Proving Temple's hypothesis for ¹A₁, ³T₂ and ¹T₂ in H₅³⁺ (centred tetrahedron, R = 3 bohr)

Two electrons move in the continuum around fixed nuclei: H(2), H(3), H(4) and H(5) form a regular tetrahedron, at a distance R from H(1) at its centre, where R = 3. In atomic units Ĥ = h₁ + h₂ + 1/r₁₂, with h = −∇²/2 − 1/r_H(1) − 1/r_H(2) − 1/r_H(3) − 1/r_H(4) − 1/r_H(5). Energies omit the nuclear repulsion, 4·1/3 + 6·1/4.899 ≈ 2.558. The point group is Td, with H(1) at (0, 0, 0) and H(2) at (1.73, 1.73, 1.73) and the others placed by symmetry. In each of the sectors ¹A₁ (totally symmetric), ³T₂ (transforming like z) and ¹T₂, the levels are E₀ ≤ E₁ ≤ …, with each multiplet counted once. How much repulsion must a bound on E₁ keep for Temple's inequality to bound E₀?

Bounds are rounded outwards (lower ones and ρ down, upper ones up). Gaps and widths come from the printed numbers, and the gaps are rounded up.

For a normalized ψ of K symmetrized correlated Gaussians, λ = ⟨Ĥ⟩ is an upper bound and r = (Ĥ − λ)ψ is the residual. If λ < ρ ≤ E₁, then (Ĥ − E₀)(Ĥ − ρ) ≥ 0, which gives Temple's E₀ ≥ λ − ‖r‖²/(ρ − λ). Even with half its kinetic energy, h is certified to stay above −2.7. So with T the electrons' kinetic energy and any s > 0, Ĥ + c ≥ (T + s)/2 for c = 5.4 + s/2. Dividing the product by Ĥ + c discounts the residual's short wavelengths, and gives the weighted bound E₀ ≥ λ − μ(ρ + c)/(ρ − λ) for a certified μ ≥ 2⟨r|(T + s)⁻¹|r⟩. Both norms are rounded up far enough to cover the rounding of λ.

The states of h below −0.66 are counted by the eigenvalues above 1 of its Birman–Schwinger kernel. Expanding that in 1425 Sturmians, with a bound on the rest, shows that eigenvalue number 22 is at most 0.972, so there are only 21: 4×a₁ + 4×t₂ + e + t₁. Gaussian orbitals |i⟩ approximate those, and t₂ more, marked °, allow for correlation. Bounds on their residuals prove h ≥ Σ eᵢ|i⟩⟨i| − 0.66(1 − P), where P projects on all 24. These are the main ones used below, with their radius about the centre of charge, their mean inverse distance from each kind of centre (which shows where they sit) and their e:

orbital | √⟨r²⟩ | ⟨1/r_H(1)⟩ | ⟨1/r_H(2)⟩ | e
1a₁ | 1.73 | 0.98 | 0.34 | −1.8434
1t₂ | 3.01 | 0.38 | 0.42 | −1.4539
2a₁ | 3.11 | 0.59 | 0.40 | −1.3182
2t₂ | 3.20 | 0.39 | 0.32 | −1.0526
3a₁ | 4.1 | 0.30 | 0.29 | −0.8403
3t₂ | 4.6 | 0.31 | 0.24 | −0.7972
4a₁ | 5.3 | 0.35 | 0.22 | −0.7132
5t₂° | 4.2 | 0.39 | 0.35 | −0.5898

Without repulsion a configuration has its bare energy, the sum of its e. A state with an electron outside P is only known to lie above −1.8434 − 0.66 = −2.5034, a ceiling on every bound from these orbitals. Bazley's projection restores part of the repulsion: by Cauchy–Schwarz, 1/r₁₂ is at least the operator that is (Q r₁₂ Q)⁻¹ on a set Q of configurations and 0 elsewhere, so that replacement lowers every level. A bound is set either by an eigenvalue of the matrix inside Q or by something left outside. Q starts from the lowest two configurations. Each later step adds the lowest one outside if that holds the bound down, and otherwise the one that gains most at that step. The first few give a certificate: with their bare energies D on a diagonal and a rounded matrix M ≥ Q r₁₂ Q, completing squares in D + M⁻¹ − x leaves as many negative ones as there are eigenvalues below x. That is done with the exact M⁻¹ and shown rounded, without terms under 0.0005, and rounding M and x can leave it a little below the table's row for the same configurations. The conclusions use each table's last row, and not these short certificates. Each table also shows how far below λ the two bounds on E₀ fall with that ρ, rounded up.

¹A₁ has 4·5/2 (a₁⊗a₁) + 5·6/2 (t₂⊗t₂) + 1·2/2 (e⊗e) + 1·2/2 (t₁⊗t₁) = 27 configurations. With K = 64 (81 s), λ = −3.192687, ‖r‖² = 0.0248, s = 1, c = 5.9 and μ = 2.49×10⁻⁵.

added to Q | its bare energy | ρ set by | ρ | ρ − λ | Temple gap | weighted gap
nothing |  | 1a₁ 2a₁ | −3.162 | 0.030687 | 0.809 | 0.002222
(1a₁)² | −1.8434 − 1.8434 = −3.6868 | 1a₁ 2a₁ | −3.162 | 0.030687 | 0.809 | 0.002222
1a₁ 2a₁ | −1.8434 − 1.3182 = −3.1616 | (1t₂)² | −2.908 | 0.284687 | 0.0872 | 0.000262
(1t₂)² | −1.4539 − 1.4539 = −2.9078 | Q's matrix | −2.783 | 0.409687 | 0.0606 | 0.000190
1a₁ 4a₁ | −1.8434 − 0.7132 = −2.5566 | Q's matrix | −2.775 | 0.417687 | 0.0594 | 0.000187
(2a₁)² | −1.3182 − 1.3182 = −2.6364 | Q's matrix | −2.769 | 0.423687 | 0.0586 | 0.000185
1t₂ 3t₂ | −1.4539 − 0.7972 = −2.2511 | Q's matrix | −2.767 | 0.425687 | 0.0583 | 0.000184
all 27 |  | Q's matrix | −2.758 | 0.434687 | 0.0571 | 0.000180

Dropping the repulsion already gives ρ > λ. For the first three, with x = −2.784:

rows of M | rows of M⁻¹, to four decimals | diagonal of D + M⁻¹ − x
2.21  −0.80  0.44 | 0.5027  0.1155  −0.0424 | −0.4001
−0.80  3.17  −0.85 | 0.1155  0.3689  0.0906 | −0.0087
0.44  −0.85  2.90 | −0.0424  0.0906  0.3778 | 0.2540

The quadratic form is about −0.400(v₁ − 0.289v₂ + 0.106v₃)² + 0.259(v₃ + 0.303v₂)² + 0.0009v₂². Outside Q nothing is below 1a₁ 3a₁ at −2.6837, so E₁ ≥ −2.784, against the table's −2.783.

³T₂ has 4·5 (a₁⊗t₂) + 5·4/2 (t₂⊗t₂) + 5·1 (t₂⊗e) + 5·1 (t₂⊗t₁) + 1·1 (e⊗t₁) = 41 configurations. With K = 128 (110 s), λ = −2.9922704, ‖r‖² = 0.0142, s = 1, c = 5.9 and μ = 6.81×10⁻⁶.

added to Q | its bare energy | ρ set by | ρ | ρ − λ | Temple gap | weighted gap
nothing |  | 1a₁ 2t₂ | −2.896 | 0.0962704 | 0.148 | 0.0002125
1a₁ 1t₂ | −1.8434 − 1.4539 = −3.2973 | 1a₁ 2t₂ | −2.896 | 0.0962704 | 0.148 | 0.0002125
1a₁ 2t₂ | −1.8434 − 1.0526 = −2.8960 | 1t₂ 2a₁ | −2.773 | 0.2192704 | 0.0648 | 0.0000972
1t₂ 2a₁ | −1.4539 − 1.3182 = −2.7721 | 1a₁ 3t₂ | −2.641 | 0.3512704 | 0.0405 | 0.0000632
1a₁ 3t₂ | −1.8434 − 0.7972 = −2.6406 | Q's matrix | −2.607 | 0.3852704 | 0.0369 | 0.0000583
1a₁ 5t₂° | −1.8434 − 0.5898 = −2.4332 | Q's matrix | −2.605 | 0.3872704 | 0.0367 | 0.0000580
2a₁ 2t₂ | −1.3182 − 1.0526 = −2.3708 | Q's matrix | −2.603 | 0.3892704 | 0.0365 | 0.0000577
all 41 |  | Q's matrix | −2.597 | 0.3952704 | 0.0360 | 0.0000570

Dropping the repulsion already gives ρ > λ. For the first three, with x = −2.609:

rows of M | rows of M⁻¹, to four decimals | diagonal of D + M⁻¹ − x
3.52  −0.16  −0.70 | 0.2937  0.0131  0.0453 | −0.3946
−0.16  3.48  0.03 | 0.0131  0.2880  0.0001 | 0.0010
−0.70  0.03  4.53 | 0.0453  0.0001  0.2277 | 0.0646

The quadratic form is about −0.395(v₁ − 0.033v₂ − 0.115v₃)² + 0.0698(v₃ + 0.023v₂)² + 0.0014v₂². Outside Q nothing is below 1a₁ 3t₂ at −2.6406, so E₁ ≥ −2.6406.

¹T₂ has 4·5 (a₁⊗t₂) + 5·6/2 (t₂⊗t₂) + 5·1 (t₂⊗e) + 5·1 (t₂⊗t₁) + 1·1 (e⊗t₁) + 1·2/2 (t₁⊗t₁) = 47 configurations. With K = 128 (100 s), λ = −2.939979, ‖r‖² = 0.0192, s = 1, c = 5.9 and μ = 1.37×10⁻⁵.

added to Q | its bare energy | ρ set by | ρ | ρ − λ | Temple gap | weighted gap
nothing |  | (1t₂)² | −2.908 | 0.031979 | 0.601 | 0.001282
1a₁ 1t₂ | −1.8434 − 1.4539 = −3.2973 | (1t₂)² | −2.908 | 0.031979 | 0.601 | 0.001282
(1t₂)² | −1.4539 − 1.4539 = −2.9078 | 1a₁ 2t₂ | −2.896 | 0.043979 | 0.437 | 0.000936
1a₁ 2t₂ | −1.8434 − 1.0526 = −2.8960 | 1t₂ 2a₁ | −2.773 | 0.166979 | 0.115 | 0.000257
1t₂ 2a₁ | −1.4539 − 1.3182 = −2.7721 | 1a₁ 3t₂ | −2.641 | 0.298979 | 0.0643 | 0.000150
1a₁ 3t₂ | −1.8434 − 0.7972 = −2.6406 | Q's matrix | −2.625 | 0.314979 | 0.0610 | 0.000143
1t₂ 3t₂ | −1.4539 − 0.7972 = −2.2511 | Q's matrix | −2.620 | 0.319979 | 0.0601 | 0.000141
all 47 |  | Q's matrix | −2.614 | 0.325979 | 0.0589 | 0.000139

Dropping the repulsion already gives ρ > λ. For the first three, with x = −2.611:

rows of M | rows of M⁻¹, to four decimals | diagonal of D + M⁻¹ − x
3.02  −0.70  0.38 | 0.3508  0.0676  −0.0315 | −0.3355
−0.70  3.43  −0.43 | 0.0676  0.3094  0.0324 | 0.0126
0.38  −0.43  3.31 | −0.0315  0.0324  0.3099 | 0.0249

The quadratic form is about −0.336(v₁ − 0.202v₂ + 0.094v₃)² + 0.0279(v₃ + 0.935v₂)² + 0.0019v₂². Outside Q nothing is below 1t₂ 2a₁ at −2.7721, so E₁ ≥ −2.7721.

Below, E₀ is enclosed by λ and the smallest gap. Separate Ritz calculations bound E₁ from above. The width of E₀'s enclosure is given relative to the ionization energy (the ion's ground energy, from a separate trial function, less this level's upper bound: −1.843 + 3.192 = 1.349 for ¹A₁, −1.843 + 2.992 = 1.149 for ³T₂, −1.843 + 2.939 = 1.096 for ¹T₂).

sector | leading configurations of E₀ → E₁ (uncertified) | E₀ | width | E₁ | E₁ − E₀
¹A₁ | (1a₁)² (83%) → 1a₁ 2a₁ (64%) | [−3.192867, −3.192687] | 0.013% | [−2.758, −2.703] | [0.434, 0.490]
³T₂ | 1a₁ 1t₂ (97%) → 1a₁ 2t₂ (96%) | [−2.9923274, −2.9922704] | 0.0050% | [−2.597, −2.579] | [0.395, 0.414]
¹T₂ | 1a₁ 1t₂ (90%) → (1t₂)² (54%) | [−2.940118, −2.939979] | 0.013% | [−2.614, −2.600] | [0.325, 0.341]

The second Ritz value of ψ's Gaussians, −2.555 in ³T₂ and −2.594 in ¹T₂, is above E₁ and would be a false ρ. The lowest triplet is ³T₂, as the same methods give ³A₁ ≥ −2.8566, ³T₁ ≥ −2.6751, ³E ≥ −2.5086 and at least −2.5034 in every other sector.